Completing the square for a sextic potential in three dimensions

(a) A particle in three dimensions has H = −∇² + V with V = 4r⁶ (ħ²/2m = 1). E₀ is its lowest energy. Bound E₀ from below by factorizing H, and from above by a trial state.
(b) E₀ is its lowest energy with angular momentum ℓ = 1. The rest is as in (a).
(c) E₀ is its lowest energy with angular momentum ℓ = 2. The rest is as in (a).

Bounds are rounded outwards (lower ones down, upper ones up). Gaps, and the percentages by which bounds miss, come from the rounded numbers as printed.

(a) The ground state has no node, so work among radial states. Here ∇²ψ = ψ″ + 2ψ′/r, with weight r².

For real W(r), integrating ‖ψ′ + Wψ‖² by parts gives H = A†A + U, with A = d/dr + W and U = V + div W − W², where div W = W′ + 2W/r (it is enough to treat ψ that vanish near r = 0). As A†A ≥ 0, E₀ ≥ inf U, and a number lies under U if the difference can be written with no negative term.

With W = ar, U = 4r⁶ − a²r² + 3a, and inf U is largest near a = 2.28. For W = 2r,
  div W = 6 and W² = 4r²
  U = 4r⁶ − 4r² + 6
  U − 71/16 = 4r⁶ − 4r² + 25/16 = 4r²(r² − 1/2)² + 4(r² − 5/8)² ≥ 0
so E₀ ≥ 71/16 > 4.43.

With W = br³ + ar, U = (4 − b²)r⁶ − 2abr⁴ + (5b − a²)r² + 3a, and inf U is largest near a = 1.96 and b = 1.16. For W = 6r³/5 + 39r/20,
  div W = 6r² + 117/20 and W² = 36r⁶/25 + 117r⁴/25 + 1521r²/400
  U = 64r⁶/25 − 117r⁴/25 + 879r²/400 + 117/20
  U − 117/20 = 64r⁶/25 − 117r⁴/25 + 879r²/400 = (64/25)r²(r² − 117/128)² + 15r²/256 ≥ 0
so E₀ ≥ 117/20 = 5.85.

Upper bound. The mean energy of any trial state is at least E₀. The state ψ = e^(−ar²/2) has ⟨rⁿ⁺²⟩/⟨rⁿ⟩ = (n + 3)/(2a), and kinetic energy 3a/2. So ⟨H⟩ = 3a/2 + 105/(2a³), which has a minimum near a = 3.20, and a = 3 gives E₀ ≤ 9/2 + 35/18 = 58/9 < 6.45.

A more flexible state does better. Take ψ = (1 + 3r²/2)φ with φ = e^(−9r²/4), so that ψ′/φ = −27r³/4 − 3r/2. Averaging over the normalized φ², ⟨rⁿ⁺²⟩/⟨rⁿ⟩ = (n + 3)/9, so ⟨r²⟩ = 1/3, ⟨r⁴⟩ = 5/27, ⟨r⁶⟩ = 35/243, ⟨r⁸⟩ = 35/243 and ⟨r¹⁰⟩ = 385/2187. Then
  norm = ⟨9r⁴/4 + 3r² + 1⟩ = 5/12 + 1 + 1 = 29/12
  kinetic = ⟨729r⁶/16 + 81r⁴/4 + 9r²/4⟩ = 105/16 + 15/4 + 3/4 = 177/16
  potential = ⟨9r¹⁰ + 12r⁸ + 4r⁶⟩ = 385/243 + 140/81 + 140/243 = 35/9
and E₀ ≤ (177/16 + 35/9)/(29/12) = 2153/348 < 6.19.

So 5.85 ≤ E₀ ≤ 6.19, a gap of 5.5% of the zero-point energy. Numerically (uncertified) E₀ ≈ 6.136. On the same scale the lower bounds 4.43 and 5.85 miss it by 28% and 4.7%, and the upper bounds 6.45 and 6.19 by 5.1% and 0.88%. In the numerical state, and for the last W, ⟨A†A⟩ makes up 3% of E₀ − 117/20 and ⟨U − 117/20⟩ the other 97%.

(b) Writing ψ = rYf(r), with Y a spherical harmonic, makes f a radial function in 5 dimensions, with ∇²f = f″ + 4f′/r and weight r⁴.

For real W(r), integrating ‖f′ + Wf‖² by parts gives H = A†A + U, with A = d/dr + W and U = V + div W − W², where div W = W′ + 4W/r (it is enough to treat f that vanish near r = 0).

With W = ar, U = 4r⁶ − a²r² + 5a, and inf U is largest near a = 2.94. For W = 3r,
  div W = 15 and W² = 9r²
  U = 4r⁶ − 9r² + 15
  U − 49/5 = 4r⁶ − 9r² + 26/5 = (r² − 7/8)²(4r² + 41/8) + (15/8)(r² − 33/40)² ≥ 0
so E₀ ≥ 49/5 = 9.8.

With W = br² + a, U = 4r⁶ − b²r⁴ − 2abr² + 6br − a² + 4a/r, and inf U is largest near a = 0.597 and b = 2.83. For W = 14r²/5 + 5/8,
  div W = 84r/5 + 5/(2r) and W² = 196r⁴/25 + 7r²/2 + 25/64
  U = 4r⁶ − 196r⁴/25 − 7r²/2 + 84r/5 − 25/64 + 5/(2r)
  r(U − 231/20) = 4r⁷ − 196r⁵/25 − 7r³/2 + 84r²/5 − 3821r/320 + 5/2 = (r − 1)²[r(r − 1/2)²(4r² + 12r + 379/25) + (24863/2050)(r − 41/92)² + 721r²/2050] + (1/32)(r − 33/20)² + 79/12800 ≥ 0
so E₀ ≥ 231/20 = 11.55.

Upper bound. The state f = e^(−ar²/2) has ⟨rⁿ⁺²⟩/⟨rⁿ⟩ = (n + 5)/(2a), and kinetic energy 5a/2. So ⟨H⟩ = 5a/2 + 315/(2a³), which has a minimum near a = 3.71, and a = 4 gives E₀ ≤ 10 + 315/128 = 1595/128 < 12.47.

A more flexible state does better. Take f = (1 + 2r²)φ with φ = e^(−5r²/2), so that f′/φ = −10r³ − r. Averaging over the normalized φ², ⟨rⁿ⁺²⟩/⟨rⁿ⟩ = (n + 5)/10, so ⟨r²⟩ = 1/2, ⟨r⁴⟩ = 7/20, ⟨r⁶⟩ = 63/200, ⟨r⁸⟩ = 693/2000 and ⟨r¹⁰⟩ = 9009/20000. Then
  norm = ⟨4r⁴ + 4r² + 1⟩ = 7/5 + 2 + 1 = 22/5
  kinetic = ⟨100r⁶ + 20r⁴ + r²⟩ = 63/2 + 7 + 1/2 = 39
  potential = ⟨16r¹⁰ + 16r⁸ + 4r⁶⟩ = 9009/1250 + 693/125 + 63/50 = 8757/625
and E₀ ≤ (39 + 8757/625)/(22/5) = 1506/125 < 12.05.

So 11.55 ≤ E₀ ≤ 12.05, a gap of 4.2% of the height above the bottom of the well. Numerically (uncertified) E₀ ≈ 11.972. On the same scale the lower bounds 9.80 and 11.55 miss it by 18% and 3.5%, and the upper bounds 12.47 and 12.05 by 4.2% and 0.65%. In the numerical state, and for the last W, ⟨A†A⟩ makes up 9% of E₀ − 231/20 and ⟨U − 231/20⟩ the other 91%.

(c) Writing ψ = r²Yf(r), with Y a spherical harmonic, makes f a radial function in 7 dimensions, with ∇²f = f″ + 6f′/r and weight r⁶.

For real W(r), integrating ‖f′ + Wf‖² by parts gives H = A†A + U, with A = d/dr + W and U = V + div W − W², where div W = W′ + 6W/r (it is enough to treat f that vanish near r = 0).

With W = ar, U = 4r⁶ − a²r² + 7a, and inf U is largest near a = 3.48. For W = 7r/2,
  div W = 49/2 and W² = 49r²/4
  U = 4r⁶ − 49r²/4 + 49/2
  U − 129/8 = 4r⁶ − 49r²/4 + 67/8 = (r² − 1)²(4r² + 63/8) + (1/8)(r² − 2)² ≥ 0
so E₀ ≥ 129/8 > 16.12.

Upper bound. The state f = e^(−ar²/2) has ⟨rⁿ⁺²⟩/⟨rⁿ⟩ = (n + 7)/(2a), and kinetic energy 7a/2. So ⟨H⟩ = 7a/2 + 693/(2a³), which has a minimum near a = 4.15, and a = 4 gives E₀ ≤ 14 + 693/128 = 2485/128 < 19.42.

A more flexible state does better. Take f = (1 + 11r²/4)φ with φ = e^(−11r²/4), so that f′/φ = −121r³/8. Averaging over the normalized φ², ⟨rⁿ⁺²⟩/⟨rⁿ⟩ = (n + 7)/11, so ⟨r²⟩ = 7/11, ⟨r⁴⟩ = 63/121, ⟨r⁶⟩ = 63/121, ⟨r⁸⟩ = 819/1331 and ⟨r¹⁰⟩ = 12285/14641. Then
  norm = ⟨121r⁴/16 + 11r²/2 + 1⟩ = 63/16 + 7/2 + 1 = 135/16
  kinetic = ⟨14641r⁶/64⟩ = 7623/64
  potential = ⟨121r¹⁰/4 + 22r⁸ + 4r⁶⟩ = 12285/484 + 1638/121 + 252/121 = 19845/484
and E₀ ≤ (7623/64 + 19845/484)/(135/16) = 137767/7260 < 18.98.

So 16.12 ≤ E₀ ≤ 18.98, a gap of 15% of the height above the bottom of the well. Numerically (uncertified) E₀ ≈ 18.886. On the same scale the lower bound misses it by 15%, and the upper bounds 19.42 and 18.98 by 2.8% and 0.50%. In the numerical state, ⟨A†A⟩ makes up 18% of E₀ − 129/8 and ⟨U − 129/8⟩ the other 82%.